Free energy of the spin-½ Heisenberg antiferromagnet in a field on the hyperoctagon lattice at T = 4

The infinite hyperoctagon lattice has sites A, B, C and D in each cell (x,y,z). The bonds are A–B, A–C(1,0,0), A–D(0,0,−1), B–C, B–D, C–D(0,1,0) and their translates, where a bare letter means cell 0. Each site has Pauli matrices σ = (X, Y, Z), and H is the sum of σᵢ·σⱼ over bonds and −4 Zᵢ over sites. Bound f = −T ln tr e^(−H/T) per site.

Bounds are rounded outwards (lower ones down, upper ones up). Gaps and their scale Δ come from the printed numbers, and Δ is rounded up.

Cover the lattice with copies of a tile of N sites. The product of their Gibbs states gives Nf ≤ −T ln tr e^(−H_tile/T) + ⟨cut bonds⟩ (Gibbs–Bogoliubov). For a lower bound, put bonds related by H's symmetries in one class, and divide each coupling in the tile by the share of its class that the tiles keep. H is then the mean of that tiling's symmetric images, and as f is concave in H, Nf is at least the scaled tile's free energy.

The tile 1 = A, 2 = B, 3 = C, 4 = D has these levels, with Sᶻ = ΣZᵢ/2.
total spin 0: −3 (×2)
total spin 1: −5, 1 (×2)
total spin 2: 3
These are without the field, which adds −8 Sᶻ.
The trace is 2e^(13/4) + 2e^(7/4) + 2e^(5/4) + 2e^(3/4) + 2e^(−1/4) + … ≈ 77.09, and the cut bonds add 1.384, so f ≤ −3.9989. Scaling 1–2, 2–3, 2–4 by 2 makes the trace e^(9/2) + 2e^(5/2) + 4e^(3/2) + 2e^(1/2) + 2e^(−1/2) + … ≈ 137.24, so f ≥ −4.9218.

These are the bounds from the most compact tiles found, with times that leave out that search.
N | bonds kept | f ≥ | f ≤ | time
4 | 3 of 6 | −4.9218 | −3.9989 | 0.02 s
8 | 7 of 12 | −4.6918 | −4.0540 | 0.04 s
12 | 12 of 18 | −4.5112 | −4.1157 | 4 s

Now order the sites by z, then y, then x, then letter. Give each a shield, a few earlier sites, and let h be its bonds to earlier sites plus its field. By strong subadditivity, f is at least the mean over sites of ⟨h⟩ − T[S(site and shield) − S(shield)]. Each term alone is at least −T ln λmax(R), where R is e^(−h/T) traced over the site.
A has the earlier neighbour D(0,0,−1), and R has eigenvalues 2.722, 4.029. Its shield then grows by C(0,−1,0), A(−1,0,0), C(1,−1,0).
B has the earlier neighbour A, and R has eigenvalues 2.722, 4.029. Its shield then grows by C(0,−1,0), A(−1,0,0), D(0,1,−1).
C has the earlier neighbours B, A(−1,0,0), and R has eigenvalues 2.535, 3.086, 3.807, 5.292. Its shield then grows by D(0,1,−1), D(−1,1,−1).
D has the earlier neighbours B, C(0,−1,0), and R has eigenvalues 2.535, 3.086, 3.807, 5.292. Its shield then grows by D(−1,0,0), D(−1,−1,0).
So −ln(4.029 × 4.029 × 5.292 × 5.292) gives f ≥ −6.12. The Markov entropy decomposition instead minimizes that mean over density matrices that agree wherever their images under H's symmetries overlap, with shields grown to k sites. Its gap to the best tiling's f ≤ −4.1157 is given relative to Δ = 1.53, the most that the best lower bound lets f lie below −T ln 2.
k | unknown averages | f ≥ | gap/Δ | time
1 | 8 | −4.3736 | 17% | 0.2 s
2 | 20 | −4.3013 | 12% | 0.2 s
3 | 110 | −4.2942 | 12% | 0.5 s
4 | 480 | −4.2939 | 12% | 2 s

These are some uncertified averages in the density matrices that attain those bounds, with a dash where none of them holds the sites.
average | k = 1 | k = 2 | k = 4
⟨XX⟩ on A, B | −0.264 | −0.226 | −0.217
⟨ZZ⟩ on A, B | 0.009 | 0.035 | 0.039
⟨Z⟩ on A | 0.433 | 0.445 | 0.447
⟨ZZ⟩ on A, C(0,−1,0) | – | 0.186 | 0.196
⟨ZZ⟩ on D(0,0,−1), C(0,−1,0) | – | 0.214 | 0.200
⟨ZZ⟩ on B, C(0,−1,0) | 0.312 | 0.235 | 0.218

For comparison, the high-temperature series −T ln 2 − (41/4)T⁻¹ + (45/2)T⁻² + (17/24)T⁻³ is no bound. It is set beside the bounds on f here.
T | k = 3 ≥ | tiles ≤ | series
16 | −11.647 | −11.598 | −11.643
8 | −6.515 | −6.419 | −6.473
4 | −4.295 | −4.115 | −3.918
2 | −3.512 | −3.198 | −0.798
1 | −3.376 | −2.872 | 12.265